Is there a gap in a qutrit chain with the moves 00 ↔ 21 and 01 ↔ 10?

Each site of an infinite chain has the states |0⟩, |1⟩, |2⟩, and H = Σhᵢ, where hᵢ acts on 2 consecutive sites as P₁ + P₂ + P₃, with orthogonal projectors on
P₁: 2|00⟩ − |21⟩
P₂: 2|01⟩ + |10⟩
P₃: |20⟩
Bound Δ, the infimum of the positive spectrum over all finite defects and domain walls between zero-energy states.

All bounds are rounded outwards (lower ones down, upper ones up). The percentage width comes from the printed bounds.

The moves conserve the count N(1) − N(2). Up to period 3, the repeating patterns on which no term acts are 1 and 2.

Upper bounds. H maps a finite defect in such patterns only to other shapes and positions of it, and any positive level among these is at least Δ (z is the Bloch phase per step, tried at ±1). A search of hundreds of defects for low levels gave these examples:
- …222 120 222… and …222 0020 222… form a closed class, which stays in place. On it 5H = [[6,−2], [−2,14]]. Here the lowest level is (10 − 2√5)/5 ≤ 1.106.
- …111 0 111… only hops, in steps of 1. On it 5H = 5 + 2z + 2z⁻¹. At z = −1 this is 1/5.
- …222 1 222… and …222 00 222… form a closed class, which stays in place. On it 5H = [[1,−2], [−2,9]]. Here the lowest level is (5 − 2√5)/5 ≤ 0.1056.
- …111 211121 222… reaches more than 1000 shapes. Keeping 3, 10, 40, 200, 1000 of them, always adding the narrowest neighbour (widths up to 6, 6, 6, 8, 12), and minimizing ⟨H²⟩/⟨H⟩, which ignores zero modes, gives Δ ≤ 0.572, 0.555, 0.0691, 0.0274, 0.02402.

On 3 sites, h₁+h₂ splits the strings on which it acts into connected classes:
000 021 201 210: [[8,−2,0,−2], [−2,1,0,0], [0,0,9,2], [−2,0,2,2]]/5, characteristic polynomial 125x⁴ − 500x³ + 565x² − 130x + 4, eigenvalues 0.0363, 0.257, 1.74, 1.96
001 010 100 121 211: [[8,2,0,0,−2], [2,5,2,0,0], [0,2,5,−2,0], [0,0,−2,1,0], [−2,0,0,0,1]]/5, characteristic polynomial x(625x⁴ − 2500x³ + 3150x² − 1300x + 89), eigenvalues 0, 0.0847, 0.650, 1.35, 1.92
002 212 (and 1 more with this spectrum): [[4,−2], [−2,1]]/5, eigenvalues 0, 1
011 101 110: [[4,2,0], [2,5,2], [0,2,1]]/5, eigenvalues 0, 3/5, 7/5
020 (and 3 more with this spectrum): 1
200 221: [[9,−2], [−2,1]]/5, characteristic polynomial 5x² − 10x + 1, eigenvalues (5 − 2√5)/5, (5 + 2√5)/5

Lower bounds. Let εₘ be the least nonzero level of m consecutive terms with open ends. Terms more than 1 apart commute, so their products are ≥ 0, and ‖h‖ ≤ 1. Squaring the block and adding its translates, as Knabe did, then gives Δ ≥ (mεₘ − 1)/(m − 1), which no length below makes positive. More flexibly, a semidefinite program makes Σᵢⱼhᵢhⱼ/(m − |i − j|) − γΣhᵢ/m + Y⊗1 − 1⊗Y ≥ 0 on the block, where Y acts on the excited states of m − 1 terms, within each class of strings that they connect. Over all translates Y cancels and only distant products are missing, so H² ≥ γH and Δ ≥ γ.
m | largest matrix | εₘ ≥ | in the class of | unknowns in Y | γ | seconds
2 | 5 | 0.0363 | 000 | 3 | fails (≈ −0.68) | 0.03
3 | 12 | 0.0248 | 0000 | 32 | fails (≈ −0.076) | 0.05
4 | 30 | 0.0240 | 00001 | 227 | 0.0209 | 0.4
5 | 76 | 0.0239 | 000011 | 1508 | 0.02376 | 3
6 | 196 | 0.0239 | 0000112 | – | not run | 0.2

What mattered at m = 5. Each version of that inequality is limited by a worst block state (uncertified), whose products at distance 0, 1, … add up to about the best γ, in units of its energy. With Y = 0 it has 1, 25, 50, 24, ≈0% of its energy on successive terms, whereas Y forces equal shares.
version | % of its energy in the leading parts of h | products by distance | γ
Y = 0 | P₂: 45, P₃: 36, P₁: 19 | 1.000, −1.229, 0.016, 0.0002, ≈0 | none
no products beyond distance 1 | P₁: 44, P₂: 32, P₃: 24 | 1.000, −1.253 | none
full | P₂: 46, P₃: 34, P₁: 20 | 1.0000, −1.0057, 0.0292, 0.0002, ≈0 | 0.02376

So 0.02376 ≤ Δ ≤ 0.02402, a width of 1.1% of the upper bound.